Moment bounds for a linear bridge between formally t₂g³ and t₂g⁵ ions

The cluster has eight orbitals and 12 electrons, with model parameters in eV:
- ion A: orbitals xz, yz and xy at ε = −3.8; U = 4, J = 0.8
- ligand L: orbitals x and y at ε = 0; no interaction
- ion B: orbitals xz, yz and xy at ε = −7.5; U = 4, J = 0.8
Each atom has Σ εᵢnᵢ + U Σ nᵢ↑nᵢ↓, plus Kanamori's (U − 5J/2)nᵢnⱼ − 2J Sᵢ·Sⱼ + J(c†ᵢ↑c†ᵢ↓cⱼ↓cⱼ↑ + h.c.) for each pair of its orbitals. The hopping −t Σσ (c†ᵢσ cⱼσ + h.c.) has t = 0.6 for A(xz)–L(x), A(yz)–L(y), B(xz)–L(x) and B(yz)–L(y).

E(S) is this finite model's lowest energy with total spin S, measured from −20.1 eV, the rounded minimum without hopping. Do high-degree operators on single atoms or bilinears between atoms give the better lower bound?

Bounds are rounded outwards (lower ones down, upper ones up). Gaps and percentages come from the printed numbers, and those marked ≤ are rounded up.

Writing n(s) for n electrons with spin s, the interacting atoms have these lowest energies at and near their fillings:
- A: 2(0) at −4.4; 2(1) at −6; 3(1/2) at −4.2; 3(3/2) at −6.6; 4(0) at 0; 4(1) at −1.6
- B: 4(0) at −14.8; 4(1) at −16.4; 5(1/2) at −13.5; 6(0) at −9

Without hopping, a lowest state has 3(3/2) on A, 4(0) on L and 5(1/2) on B, at −6.6 − 13.5. With it, numerical eigenvectors give E(0) ≤ 1.6897, E(1) ≤ −0.22599 and E(2) ≤ −0.22050. For certified lower bounds we minimize ⟨H⟩ over symmetric moments that make ⟨X†Y⟩ positive semidefinite for X and Y in one list for the whole cluster, in a state annihilated by Σnᵢ − 12, by the total Sᶻ − S and S⁺, and by operators that lead to an impossible sector. The list always has 1, c, c† and the bilinears within each atom.

One route adds the bilinears between atoms, which gives the D, Q and G conditions. The other makes each interacting atom's density matrix positive, and adds the spin-½ parts of its cubic operators c†cc and quintic ones c†c†ccc, with adjoints, in which just one orbital, a hopping one, appears an odd number of times. For example, with A's orbitals numbered in order, the commutator of c₁↑ with that atom's energy is −3.8c₁↑ + 4n₁↓c₁↑ + 1.6n₂↑c₁↑ + 2.4n₂↓c₁↑ − 0.8S⁻₂c₁↓ + 0.8c†₁↓c₂↓c₂↑ + 1.6n₃↑c₁↑ + 2.4n₃↓c₁↑ − 0.8S⁻₃c₁↓ + 0.8c†₁↓c₃↓c₃↑. Spin dressing adds Sᶻc↑ + S⁻c↓, with an ion's spin and another atom's hopping electron.

constraints | moments for each S | seconds | E(1) ≥ | E(2) ≥ | gap/|E(1)|
atomic density matrices | 232, 232 | 0.7 | −0.378 | −0.2281 | 67%
those + cubic | 386, 386 | 1.6 | −0.2373 | −0.2238 | 5.0%
those + cubic + quintic | 1792, 1792 | 69 | −0.2342 | −0.2238 | 3.6%
DQG | 366, 366 | 0.9 | −0.22614 | −0.22052 | 0.066%
DQG + atomic density matrices | 442, 442 | 2.8 | −0.22614 | −0.22052 | 0.066%
both routes | 1946, 1946 | 95 | −0.22612 | −0.22052 | 0.058%
both + spin dressing | 2312, 2312 | 177 | −0.22612 | −0.22051 | 0.058%

For the triplet, which hopping takes down to −0.226 eV, DQG ends within 0.15 meV, while the atomic route leaves 8.21 meV. The trial states put the quintet 5.49 meV above the triplet, and the table proves at least 5.48 meV. These are some uncertified optimal moments for S = 1, each rounded on its own, where a hop is Σσ (c†c + h.c.).

mean of | first row | with cubic | DQG | last row | trial state, symmetrized
electrons in A(xz) | 1.000 | 1.016 | 1.015 | 1.015 | 1.015
electrons in A(xy) | 1.008 | 1.000 | 1.000 | 1.000 | 1.000
electrons in L(x) | 1.960 | 1.974 | 1.977 | 1.977 | 1.977
electrons in B(xz) | 1.536 | 1.510 | 1.508 | 1.508 | 1.509
electrons in B(xy) | 2.000 | 2.000 | 2.000 | 2.000 | 2.000
spin squared on A | 3.732 | 3.690 | 3.696 | 3.697 | 3.697
spin squared on B | 0.696 | 0.734 | 0.737 | 0.737 | 0.736
hop A(xz)–L(x) | 0.375 | 0.261 | 0.242 | 0.242 | 0.242
hop L(x)–B(xz) | 0.243 | 0.152 | 0.139 | 0.138 | 0.138
spin product of A and B | −1.200 | −1.204 | −1.214 | −1.214 | −1.214

Scaling every hopping changes the comparison as follows.

S | factor | E(S) ≤ | with cubic | gap | DQG | gap
1 | 0.25 | −0.014008 | −0.01420 | 1.4% | −0.014009 | ≤0.01%
1 | 0.5 | −0.056128 | −0.0573 | 2.1% | −0.056134 | ≤0.02%
1 | 2 | −0.9247 | −1.056 | 14% | −0.9331 | 0.91%
1 | 4 | −3.8307 | −4.306 | 12% | −3.8747 | 1.1%
2 | 0.25 | −0.013985 | −0.013999 | 0.10% | −0.013986 | ≤0.01%
2 | 0.5 | −0.055770 | −0.05599 | 0.39% | −0.055771 | ≤0.01%
2 | 2 | −0.84827 | −0.8821 | 4.0% | −0.84848 | 0.025%
2 | 4 | −3.0172 | −3.137 | 4.0% | −3.0192 | 0.066%